A lower bound from an effective Hamiltonian: one Cr–O σ bond and two lone pairs of CrO₄²⁻

CrO₄²⁻, tetrahedral at the metal. Bond lengths in Å: Cr–O2 1.65. We keep 6 electrons in 6 localized RHF/def2-SVP orbitals, and freeze the other 52. Filled in the mean field: 1 = σ(Cr–O2), 2 = p(O2), 3 = p′(O2). Empty: 4 = σ*(Cr–O2), 5 = outer π(Cr–O2), 6 = outer π′(Cr–O2). Outer orbitals lie beyond the valence shells.
H = Σ h_pq E_pq + ½ Σ (pq|rs) (E_pq E_rs − δ_qr E_ps), where E_pq = a†_p↑ a_q↑ + a†_p↓ a_q↓. It is defined by these rounded integrals, in millihartree, with h_pq = h_qp and (pq|rs) = (qp|rs) = (rs|pq). Any others are small, and are set to zero.
h11 = −3287, h22 = −3019, h33 = −3019, h44 = −1891, h55 = −1604, h66 = −1604, h14 = 565, h15 = −9, h16 = −12, h24 = −32, h25 = 706, h26 = −86, h34 = −62, h35 = 86, h36 = 706, h45 = 41, h46 = 59
(11|11) = 709, (11|22) = 585, (11|33) = 585, (11|44) = 509, (11|55) = 521, (11|66) = 521, (22|22) = 658, (22|33) = 598, (22|44) = 399, (22|55) = 588, (22|66) = 543, (33|33) = 658, (33|44) = 401, (33|55) = 543, (33|66) = 588, (44|44) = 533, (44|55) = 364, (44|66) = 365, (55|55) = 558, (55|66) = 510, (66|66) = 558
(12|12) = 45, (13|13) = 45, (14|14) = 141, (15|15) = 18, (16|16) = 18, (23|23) = 30, (24|24) = 12, (25|25) = 131, (26|26) = 16, (34|34) = 13, (35|35) = 16, (36|36) = 131, (45|45) = 9, (46|46) = 10, (56|56) = 24
(11|14) = −87, (11|24) = 4, (11|25) = −140, (11|26) = 17, (11|34) = 8, (11|35) = −17, (11|36) = −140, (11|45) = −8, (11|46) = −11, (22|14) = −129, (22|24) = 9, (22|25) = −160, (22|26) = 19, (22|34) = 15, (22|35) = −18, (22|36) = −145, (22|45) = −10, (22|46) = −13, (22|56) = −6, (33|14) = −129, (33|24) = 8, (33|25) = −145, (33|26) = 18, (33|34) = 18, (33|35) = −19, (33|36) = −160, (33|45) = −10, (33|46) = −15, (33|56) = 6, (44|13) = −3, (44|14) = 61, (44|25) = −72, (44|26) = 9, (44|34) = −3, (44|35) = −9, (44|36) = −72, (55|14) = −119, (55|23) = 6, (55|24) = 9, (55|25) = −143, (55|26) = 16, (55|34) = 14, (55|35) = −17, (55|36) = −132, (55|45) = −10, (55|46) = −13, (66|14) = −119, (66|16) = 3, (66|23) = −6, (66|24) = 7, (66|25) = −132, (66|26) = 17, (66|34) = 16, (66|35) = −16, (66|36) = −143, (66|45) = −9, (66|46) = −14
(12|15) = −16, (12|24) = −18, (12|45) = 13, (13|16) = −16, (13|34) = −19, (13|46) = 13, (14|16) = −3, (14|24) = −7, (14|25) = 64, (14|26) = −8, (14|34) = −13, (14|35) = 8, (14|36) = 64, (14|45) = 7, (14|46) = 10, (15|24) = 10, (15|45) = −11, (16|34) = 10, (16|46) = −11, (23|26) = −8, (23|35) = −8, (23|56) = 23, (24|25) = −5, (24|36) = −4, (24|45) = −8, (25|26) = −14, (25|34) = −7, (25|35) = 14, (25|36) = 102, (25|45) = 6, (25|46) = 8, (26|35) = 13, (26|36) = −14, (26|56) = −5, (34|36) = −9, (34|46) = −8, (35|36) = 14, (35|56) = −5, (36|45) = 5, (36|46) = 9

The aim is a lower bound on the lowest singlet level from a small matrix. The search is for the few configurations that have to be treated exactly. The exact low levels and their states were computed first, by diagonalization. No proof relies on them, but they were used to pose the problem, and help to choose where to start, which bounds to try or keep and when to stop. A ket such as |22ud00⟩ is the normalized, spin-adapted configuration with those occupations n1, n2, …, where u and d are single electrons that raise and lower the running spin by ½ (Condon–Shortley phases, creators in orbital order). Numbers are shown rounded, so 0.00 need not be exactly zero, and bounds are rounded outwards. Any number whose inputs aren't all shown comes from unrounded values, and a list of the lowest or largest may stop within a tie.

Setting up
E₁ ≤ E₂ ≤ … are the levels of H on the 175 singlet configurations of 6 electrons.
Measure energies from ⟨222000|H|222000⟩ = 2h11 + 2h22 + 2h33 + (11|11) + (22|22) + (33|33) + 4(11|22) + 4(11|33) + 4(22|33) − 2(12|12) − 2(13|13) − 2(23|23) = −2·3287 − 2·3019 − 2·3019 + 709 + 658 + 658 + 4·585 + 4·585 + 4·598 − 2·45 − 2·45 − 2·30 = −9793. The mean field of |222000⟩, F_pq = h_pq + Σ_r n_r [(pq|rr) − ½(pr|rq)], has F11 = −328, F22 = −70, F33 = −70, F44 = 561, F55 = 1535, F66 = 1535, F15 = −9, F16 = −12 and F45 = −10, with the rest at most 7 in size.
The lowest diagonal energies:
  |222000⟩ at 0
  ⟨22ud00|H|22ud00⟩ = F44 − F33 − (33|44) + 2(34|34) = 561 + 70 − 401 + 2·13 = 256 (p′(O2) → σ*)
  ⟨2u2d00|H|2u2d00⟩ = F44 − F22 − (22|44) + 2(24|24) = 561 + 70 − 399 + 2·12 = 256 (p(O2) → σ*)
  |u22d00⟩ at 662, |2ud200⟩ at 848

Round 1
Gershgorin's theorem, with positive weights w, comes from a square (w_g c_f ± w_f c_g)² in the amplitudes of each two coupled configurations. Outside a chosen model space, it puts H above the diagonal matrix G_f = H_ff − R_f/w_f, with R_f = Σ |H_fg| w_g over the others outside. If the model space has m configurations, then by min-max level m + 1 is at least the lowest row G_f.
Take |222000⟩ as the model space. To reach a target t, start at w = 1 and keep raising each weight to the first whole number above R_f/(H_ff − t).
Take the target t = 0.3 H_ff − 190, the best for the fold below of ten that were tried, each raised by bisection as far as limited weights allow. 28 rows fall short, the worst needing 1303/369 = 3.5 for |22ud00⟩, 1257/369 = 3.4 for |2u2d00⟩ and 2018/653 = 3.1 for |u22d00⟩. The weights settle at 40 for |u22d00⟩; 37 for |22ud00⟩; 30 for |2u2d00⟩; 24 for |022200⟩; 20 for |u2d200⟩; 18 for |u2ud0d⟩ and |uu2dd0⟩; 2 to 17 for 140 more; 1 elsewhere. For example:
  |u22d00⟩: 662 − (208·24 to |022200⟩ + 115·17 to |22u00d⟩ + 19173 to 53 others)/40 = 9
Let i and j run over a model space, and on the span of the other configurations let H be at least a diagonal matrix with entries b_f > e. Completing the square in their amplitudes folds them into the effective Hamiltonian M_ij = H_ij − Σ_f H_if H_fj/(b_f − e) (Löwdin's partitioning). As H − e has no more negative eigenvalues than M − e, and M falls as e rises, level k is at least the lesser of e and M's k-th eigenvalue.
Fold into |222000⟩, with b_f = 0.3 H_ff − 190 and e = −209. This e is a round value near the best one, which was found numerically. The largest terms:
  |220002⟩: coupling 131; H_ff = 2336, b_f − e = 720
  |2uu0dd⟩: coupling −154; H_ff = 2443, b_f − e = 752
  |202020⟩: coupling 131; H_ff = 2336, b_f − e = 720
  |022200⟩: coupling 141; H_ff = 1266, b_f − e = 399
Then:
  M11 = 0 − 141²/399 − 154²/752 − 131²/720 − … = −210.002
So E₁ ≥ −210.1.
A configuration with the coupling v to M's eigenvector costs the bound v²/(b_f − e), against a second-order estimate of v²/(H_ff − e). Moving it into the model space should save about the difference, but moving in a low configuration may instead raise every b_f.
Candidates:
  |22ud00⟩: H_ff = 256, v = 2.8, cost 0.084, estimate 0.017
  |2u2d00⟩: H_ff = 256, v = 1.4, cost 0.021, estimate 0.004
  |2uu0dd⟩: H_ff = 2443, v = −154.2, cost 32, estimate 9.0
  |022200⟩: H_ff = 1266, v = 141, cost 50, estimate 13
Moving in each one, with a new scan of the targets for each:
  |22ud00⟩, with t = 0.3 H_ff − 160: E₁ ≥ −203
  |2u2d00⟩, with t = 0.3 H_ff − 180: E₁ ≥ −208
  |2uu0dd⟩, with t = 0.3 H_ff − 190: E₁ ≥ −187
  |022200⟩, with t = 0.3 H_ff − 160: E₁ ≥ −171

Round 2
Take |222000⟩ and |022200⟩ as the model space.
Take the target t = 0.3 H_ff − 160. 28 rows fall short, the worst needing 1303/339 = 3.8 for |22ud00⟩, 1257/339 = 3.7 for |2u2d00⟩ and 1810/623 = 2.9 for |u22d00⟩. The weights settle at 39 for |22ud00⟩; 33 for |2u2d00⟩; 27 for |u22d00⟩; 20 for |u2d200⟩; 17 for |ud2200⟩; 2 to 13 for 133 more; 1 elsewhere. For example:
  |22ud00⟩: 256 − (208·20 to |u2d200⟩ + 89·13 to |2uudd0⟩ + 7636 to 43 others)/39 = −76
Fold into |222000⟩ and |022200⟩, with b_f = 0.3 H_ff − 160 and e = −171. The largest terms:
  |u22d00⟩: couplings −1.4, 208; H_ff = 662, b_f − e = 210
  |u2ud0d⟩: couplings −94, −111; H_ff = 1824.5, b_f − e = 558
  |uu2dd0⟩: couplings −94, −111; H_ff = 1825, b_f − e = 558.5
  |02u20d⟩: couplings 0, 181; H_ff = 2577, b_f − e = 784
  |0u22d0⟩: couplings 0, 181; H_ff = 2579, b_f − e = 785
Then:
  M11 = 0 − 154²/744 − 131²/712 − 131²/712 − … = −162.2
  M22 = 1266 − 208²/210 − 181²/784 − 181²/785 − … = 841.3
  M12 = 141 − 94·111/558 − 94·111/558.5 − 74·38/500 + … = 88.7
M's lower triangle:
  |222000⟩: −162.2
  |022200⟩: 88.7, 841.3
Its eigenvalues are −170.0 and 849.1. So E₁ ≥ −171.
The eigenvector for E₁ is (1.00, −0.09). Candidates:
  |22ud00⟩: H_ff = 256, v = 2.82, cost 0.090, estimate 0.019
  |220002⟩: H_ff = 2336, v = 130.5, cost 24, estimate 6.8
  |2u2d00⟩: H_ff = 256, v = 1.4, cost 0.023, estimate 0.005
  |2uu0dd⟩: H_ff = 2443, v = −153.6, cost 32, estimate 9.0
  |202020⟩: H_ff = 2336, v = 130.5, cost 24, estimate 6.8
Moving in each pair, with a new scan of the targets for each:
  |22ud00⟩ and |220002⟩, with t = 0.4 H_ff − 240: E₁ ≥ −139
  |22ud00⟩ and |2u2d00⟩, with t = 0.4 H_ff − 210: E₁ ≥ −145
  |22ud00⟩ and |2uu0dd⟩, with t = 0.4 H_ff − 220: E₁ ≥ −125
  |22ud00⟩ and |202020⟩, with t = 0.4 H_ff − 230: E₁ ≥ −133
  |220002⟩ and |2u2d00⟩, with t = 0.3 H_ff − 140: E₁ ≥ −149
  |220002⟩ and |2uu0dd⟩, with t = 0.3 H_ff − 150: E₁ ≥ −126
  |220002⟩ and |202020⟩, with t = 0.3 H_ff − 160: E₁ ≥ −133
  |2u2d00⟩ and |2uu0dd⟩, with t = −100: E₁ ≥ −136
  |2u2d00⟩ and |202020⟩, with t = 0.3 H_ff − 140: E₁ ≥ −149
  |2uu0dd⟩ and |202020⟩, with t = 0.3 H_ff − 150: E₁ ≥ −126

Round 3
Take |222000⟩, |022200⟩, |22ud00⟩ and |2uu0dd⟩ as the model space.
Take the target t = 0.4 H_ff − 220. 29 rows fall short, the worst needing 1250/374 = 3.3 for |2u2d00⟩, 1787/617 = 2.9 for |u22d00⟩ and 1372/832 = 1.6 for |ud2200⟩. The weights settle at 40 for |2u2d00⟩ and |u22d00⟩; 23 for |ud2200⟩; 21 for |22u00d⟩ and |2u20d0⟩; 20 for |u2ud0d⟩ and |uu2dd0⟩; 2 to 17 for 147 more; 1 elsewhere. For example:
  |2u2d00⟩: 256 − (207·23 to |ud2200⟩ + 89·16 to |2uud0d⟩ + 8724 to 42 others)/40 = −117
Fold into |222000⟩, |022200⟩, |22ud00⟩ and |2uu0dd⟩, with b_f = 0.4 H_ff − 220 and e = −125. The largest terms:
  |220002⟩: couplings 131, 0, 13, −177; H_ff = 2336, b_f − e = 839
  |2ud0ud⟩: couplings −115, 0, −5.7, 199; H_ff = 2257, b_f − e = 808
  |202020⟩: couplings 131, 0, 0, −177; H_ff = 2336, b_f − e = 839
  |u22d00⟩: couplings −1.4, 208, −23, 0; H_ff = 662, b_f − e = 170
  |u2d200⟩: couplings 18, 9.9, −208, 0; H_ff = 1017, b_f − e = 312
  |u2ud0d⟩: couplings −94, −111, −27, 83; H_ff = 1824.5, b_f − e = 635
Then:
  M11 = 0 − 131²/839 − 131²/839 − 115²/808 − … = −113.5
  M22 = 1266 − 208²/170 − 181²/936 − 181²/937 − … = 824.4
  M33 = 256 − 208²/312 − 131²/953 − 89²/499 − … = 21.1
  M44 = 2443 − 199²/808 − 177²/839 − 177²/839 − … = 2228.0
  M14 = −154.2 + 115·199/808 + 131·177/839 + 131·177/839 + … = −26.4
M's lower triangle:
  |222000⟩: −113.5
  |022200⟩: 94.4, 824.4
  |22ud00⟩: 14.5, 33.5, 21.05
  |2uu0dd⟩: −26.4, 52.7, −1.7, 2228.0
Its eigenvalues are −124.2, 20.4, 833.5 and 2230.2. So E₁ ≥ −125.

A trial state for E₁
Let ψ be the normalized lowest state in a trial space of selected configurations, with the mean μ (an upper bound), the residual r = (H − μ)ψ and the variance σ² = |r|². Select |222000⟩, |022200⟩, |22ud00⟩ and |2uu0dd⟩. Then μ = −25.0 and σ² = 65900. Here ψ = 0.99|222000⟩ − 0.11|022200⟩ + 0.06|2uu0dd⟩ − 0.01|22ud00⟩.
The largest |r| are 119 on |202020⟩, 119 on |220002⟩ and 102 on |2ud0ud⟩. Totals above each cut:
  above 100: three configurations, gain 16, share 59%
  above 50: seven configurations, gain 28, share 89%
  above 20: nine configurations, gain 29, share 91%
Here the gains are second-order estimates, and the shares are parts of |r|². Add all above 50, which takes the trial space from four to 11 configurations. Then μ = −49.5 and σ² = 11300.

Result
So E₁ lies in [−125, −49.5], a window of 75.5. Diagonalization gives E₁ = −54.6 and E₂ = 178 (computed).

A second case: 8 electrons in 6 orbitals of CrO₄²⁻ with its Cr–O5 bond stretched to 3.50 Å

CrO₄²⁻, tetrahedral at the metal, with its Cr–O5 bond stretched from 1.65 to 3.50 Å. We keep 8 electrons in 6 localized RHF/def2-SVP orbitals, and freeze the other 50. Filled in the mean field: 1 = s(O5), 2 = d(Cr), 3 = px(O5), 4 = pz(O5). Empty: 5 = py(O5), 6 = d′(Cr).
Now H has these integrals:
h11 = −4814, h22 = −1831, h33 = −4195, h44 = −4195, h55 = −3987, h66 = −1494, h12 = 30, h15 = −33, h25 = 445, h36 = −12, h46 = −5
(11|11) = 786, (11|22) = 181, (11|33) = 762, (11|44) = 762, (11|55) = 712, (11|66) = 146, (22|22) = 685, (22|33) = 179, (22|44) = 179, (22|55) = 215, (22|66) = 616, (33|33) = 796, (33|44) = 716, (33|55) = 671, (33|66) = 146, (44|44) = 796, (44|55) = 671, (44|66) = 145, (55|55) = 700, (55|66) = 180, (66|66) = 637
(12|12) = 5, (13|13) = 155, (14|14) = 155, (15|15) = 142, (25|25) = 42, (26|26) = 18, (34|34) = 40, (35|35) = 37, (45|45) = 37, (56|56) = 2
(11|12) = −2, (11|15) = −5, (11|25) = −103, (11|36) = 3, (22|12) = 4, (22|15) = 19, (22|25) = 105, (33|12) = −3, (33|15) = 2, (33|25) = −96, (33|36) = 3, (44|12) = −3, (44|15) = 2, (44|25) = −96, (44|36) = 3, (55|12) = −4, (55|15) = 7, (55|25) = −94, (55|36) = 2, (66|12) = 4, (66|15) = 16, (66|25) = 97
(12|15) = −26, (12|25) = 2, (13|35) = 2, (14|45) = 2, (23|35) = −7, (24|45) = −7, (26|56) = 4

The aim is a lower bound on the lowest singlet level of one symmetry from a small matrix. The search is for the few configurations that have to be treated exactly. Again the exact levels and states were used to pose the problem, and help to choose the symmetry, where to start, which bounds to try or keep and when to stop.

Setting up
Every term of H conserves the parity of n3 + n4 + n6. E₁ ≤ E₂ ≤ … are the levels of H on the 57 singlet configurations of 8 electrons with n3 + n4 + n6 even.
Measure energies from ⟨2ud2ud|H|2ud2ud⟩ = −16599.5. The mean field of |2ud2ud⟩ has F11 = −1009, F22 = 206.5, F33 = −58.5, F44 = −357.5, F55 = −24.5, F66 = 338.5, F12 = 21 and F25 = 88, with the rest at most 5 in size.
The lowest diagonal energies:
  |22ud20⟩ at −9.5, |222200⟩ at −1.5, |2ud2ud⟩ at 0, |2u2dud⟩ at 1

Round 1
Take |2ud2ud⟩ as the model space.
Take the target t = 0.3 H_ff − 140, the best for the fold below of ten that were tried, each raised by bisection as far as limited weights allow. 13 rows fall short, the worst needing 290/139 = 2.1 for |222200⟩, 240/141 = 1.7 for |2u2dud⟩ and 277/161 = 1.7 for |220220⟩. The weights settle at 27 for |222200⟩; 25 for |222020⟩ and |220220⟩; 11 for |022220⟩; 9 for |200222⟩ and |202022⟩; 2 to 7 for 17 more; 1 elsewhere. For example:
  |222200⟩: −1.5 − (142·11 to |022220⟩ + 37·25 to |222020⟩ + 1224 to 6 others)/27 = −139
Fold into |2ud2ud⟩, with b_f = 0.3 H_ff − 140 and e = −146. This e is a round value near the best one, which was found numerically. The largest terms:
  |22u20d⟩: coupling −144; H_ff = 726.5, b_f − e = 224
  |2uu2dd⟩: coupling −11; H_ff = 93, b_f − e = 34
  |20u22d⟩: coupling 20; H_ff = 264.5, b_f − e = 85
  |u2d2ud⟩: coupling −23; H_ff = 1612, b_f − e = 490
Then:
  M11 = 0 − 144²/224 − 20²/85 − 11²/34 − … = −103.3
So E₁ ≥ −146.
Candidates:
  |222200⟩: H_ff = −1.5, v = 0, cost 0, estimate 0
  |22u20d⟩: H_ff = 726.5, v = −144, cost 93, estimate 24
  |220220⟩: H_ff = 30.5, v = 0, cost 0, estimate 0
  |2uu2dd⟩: H_ff = 93, v = −11.3, cost 3.7, estimate 0.53
  |20u22d⟩: H_ff = 264.5, v = 19.8, cost 4.6, estimate 0.955
Moving in each pair, with a new scan of the targets for each:
  |222200⟩ and |22u20d⟩, with t = −140: E₁ ≥ −149
  |222200⟩ and |220220⟩, with t = −90: E₁ ≥ −136
  |222200⟩ and |2uu2dd⟩, with t = −140: E₁ ≥ −149
  |222200⟩ and |20u22d⟩, with t = 0.3 H_ff − 110: E₁ ≥ −136
  |22u20d⟩ and |220220⟩, with t = −100: E₁ ≥ −151
  |22u20d⟩ and |2uu2dd⟩, with t = 0.2 H_ff − 130: E₁ ≥ −132
  |22u20d⟩ and |20u22d⟩, with t = −140: E₁ ≥ −137
  |220220⟩ and |2uu2dd⟩, with t = −100: E₁ ≥ −123
  |220220⟩ and |20u22d⟩, with t = −100: E₁ ≥ −133
  |2uu2dd⟩ and |20u22d⟩, with t = −140: E₁ ≥ −137

Round 2
Take |2ud2ud⟩, |220220⟩ and |2uu2dd⟩ as the model space.
Take the target t = −100. Nine rows fall short, the worst needing 253/98.5 = 2.6 for |222200⟩, 240/101 = 2.4 for |2u2dud⟩ and 232/130.5 = 1.8 for |222020⟩. The weights settle at 6 for |222200⟩ and |2u2dud⟩; 5 for |222020⟩ and |2u2udd⟩; 3 for |200222⟩, |202022⟩ and |222u0d⟩; 2 for 6 more; 1 elsewhere. For example:
  |222200⟩: −1.5 − (142·2 to |022220⟩ + 37·5 to |222020⟩ + 106 to 5 others)/6 = −97
Fold into |2ud2ud⟩, |220220⟩ and |2uu2dd⟩, with b_f = G_f and e = −123. The largest terms:
  |222200⟩: couplings 0, 37, 0; H_ff = −1.5, b_f − e = 26
  |222020⟩: couplings 0, 40, 0; H_ff = 30.5, b_f − e = 29
  |22u20d⟩: couplings −144, 0, −223; H_ff = 726.5, b_f − e = 566
  |200222⟩: couplings 0, 18, 0; H_ff = 330.5, b_f − e = 141
  |022220⟩: couplings 0, 155, 0; H_ff = 1372.5, b_f − e = 606
Then:
  M11 = 0 − 144²/566 − 20²/279 − 23²/1353 − … = −39.0
  M22 = 30.5 − 40²/29 − 37²/26 − 155²/606 − … = −121.5
  M33 = 93 − 223²/566 − 32²/1954 − 5²/54 − … = 3.1
  M13 = −11.3 − 144·223/566 − 20·7.3/279 − 18·32/1954 + … = −69.1
  M23 = 0 + 9.9·6.1/109 − 5.7·2.4/336 = 0.5
M's lower triangle:
  |2ud2ud⟩: −39.0
  |220220⟩: 0.3, −121.5
  |2uu2dd⟩: −69.1, 0.5, 3.1
Its eigenvalues are −121.5, −90.2 and 54.3. So E₁ ≥ −123.
The eigenvector for E₁ is (−0.01, 1.00, −0.01). Candidates:
  |222200⟩: H_ff = −1.5, v = 37, cost 53, estimate 11
  |222020⟩: H_ff = 30.5, v = 40, cost 55, estimate 10
  |2u2udd⟩: H_ff = 94, v = 0, cost 0, estimate 0
  |2u2dud⟩: H_ff = 1, v = 0, cost 0, estimate 0
  |022220⟩: H_ff = 1372.5, v = 155, cost 40, estimate 16
Moving in each pair, with a new scan of the targets for each:
  |222200⟩ and |222020⟩, with t = −90: E₁ ≥ −91.9
  |222200⟩ and |2u2udd⟩, with t = −80: E₁ ≥ −162.1
  |222200⟩ and |2u2dud⟩, with t = −20: E₁ ≥ −127.8
  |222200⟩ and |022220⟩, with t = −90: E₁ ≥ −92.0
  |222020⟩ and |2u2udd⟩, with t = 0.4 H_ff − 110: E₁ ≥ −165.0
  |222020⟩ and |2u2dud⟩, with t = −40: E₁ ≥ −138.2
  |222020⟩ and |022220⟩, with t = −90: E₁ ≥ −93.2
  |2u2udd⟩ and |2u2dud⟩, with t = −90: E₁ ≥ −116.4
  |2u2udd⟩ and |022220⟩, with t = 0.4 H_ff − 120: E₁ ≥ −168.8
  |2u2dud⟩ and |022220⟩, with t = −50: E₁ ≥ −96.3

Round 3
Take |2ud2ud⟩, |220220⟩, |2uu2dd⟩, |222200⟩ and |222020⟩ as the model space.
Take the target t = −90. Seven rows fall short, the worst needing 240/91 = 2.6 for |2u2dud⟩, 323/184 = 1.8 for |2u2udd⟩ and 570/420.5 = 1.4 for |200222⟩. The weights settle at 7 for |2u2dud⟩; 5 for |2u2udd⟩; 3 for |200222⟩, |202022⟩ and |222u0d⟩; 2 for |202202⟩, |2u22d0⟩, |202u2d⟩, |20ud22⟩, |2u02d2⟩ and |2u20d2⟩; 1 elsewhere. For example:
  |2u2dud⟩: 1 − (144·3 to |222u0d⟩ + 11.3·5 to |2u2udd⟩ + 111 to 10 others)/7 = −85
Fold into |2ud2ud⟩, |220220⟩, |2uu2dd⟩, |222200⟩ and |222020⟩, with b_f = G_f and e = −91.9. The largest terms:
  |222u0d⟩: couplings 0, 0, 0, −7.1, 0; H_ff = 727.5, b_f − e = 11
  |22u20d⟩: couplings −144, 0, −223, 4.2, 0; H_ff = 726.5, b_f − e = 560
  |202202⟩: couplings 0, 0, 0, 18, 0; H_ff = 226.5, b_f − e = 71
  |202022⟩: couplings 0, 0, 0, 0, 18; H_ff = 334.5, b_f − e = 111
  |200222⟩: couplings 0, 18, 0, 0, 0; H_ff = 330.5, b_f − e = 110
  |022220⟩: couplings 0, 155, 0, 142, 155; H_ff = 1372.5, b_f − e = 1312
Then:
  M11 = 0 − 144²/560 − 20²/247 − 23²/1322 − … = −39.6
  M22 = 30.5 − 155²/1312 − 18²/110 − 9.9²/119 − … = 8.2
  M33 = 93 − 223²/560 − 5²/21 − 32²/1925 − … = 1.5
  M44 = −1.5 − 142²/1312 − 7.1²/11 − 18²/71 − … = −28.3
  M13 = −11.3 − 144·223/560 − 20·7.3/247 − 18·32/1925 + … = −69.8
M's lower triangle:
  |2ud2ud⟩: −39.6
  |220220⟩: 0.3, 8.2
  |2uu2dd⟩: −69.78, 0.5, 1.5
  |222200⟩: 1.1, 20.2, 1.7, −28.34
  |222020⟩: 0.3, 20.86, 0.5, 20.2, 8.3
Its eigenvalues are −91.8, −40.1, −12.6, 40.9 and 53.7. So E₁ ≥ −91.9.

A trial state for E₁
Select |2ud2ud⟩, |220220⟩, |2uu2dd⟩, |222200⟩ and |222020⟩. Then μ = −29.0 and σ² = 2390. Here ψ = 0.89|222200⟩ − 0.33|220220⟩ − 0.33|222020⟩.

Result
So E₁ lies in [−91.9, −29], a window of 62.9. Diagonalization gives E₁ = −61.8 and E₂ = −61 (computed).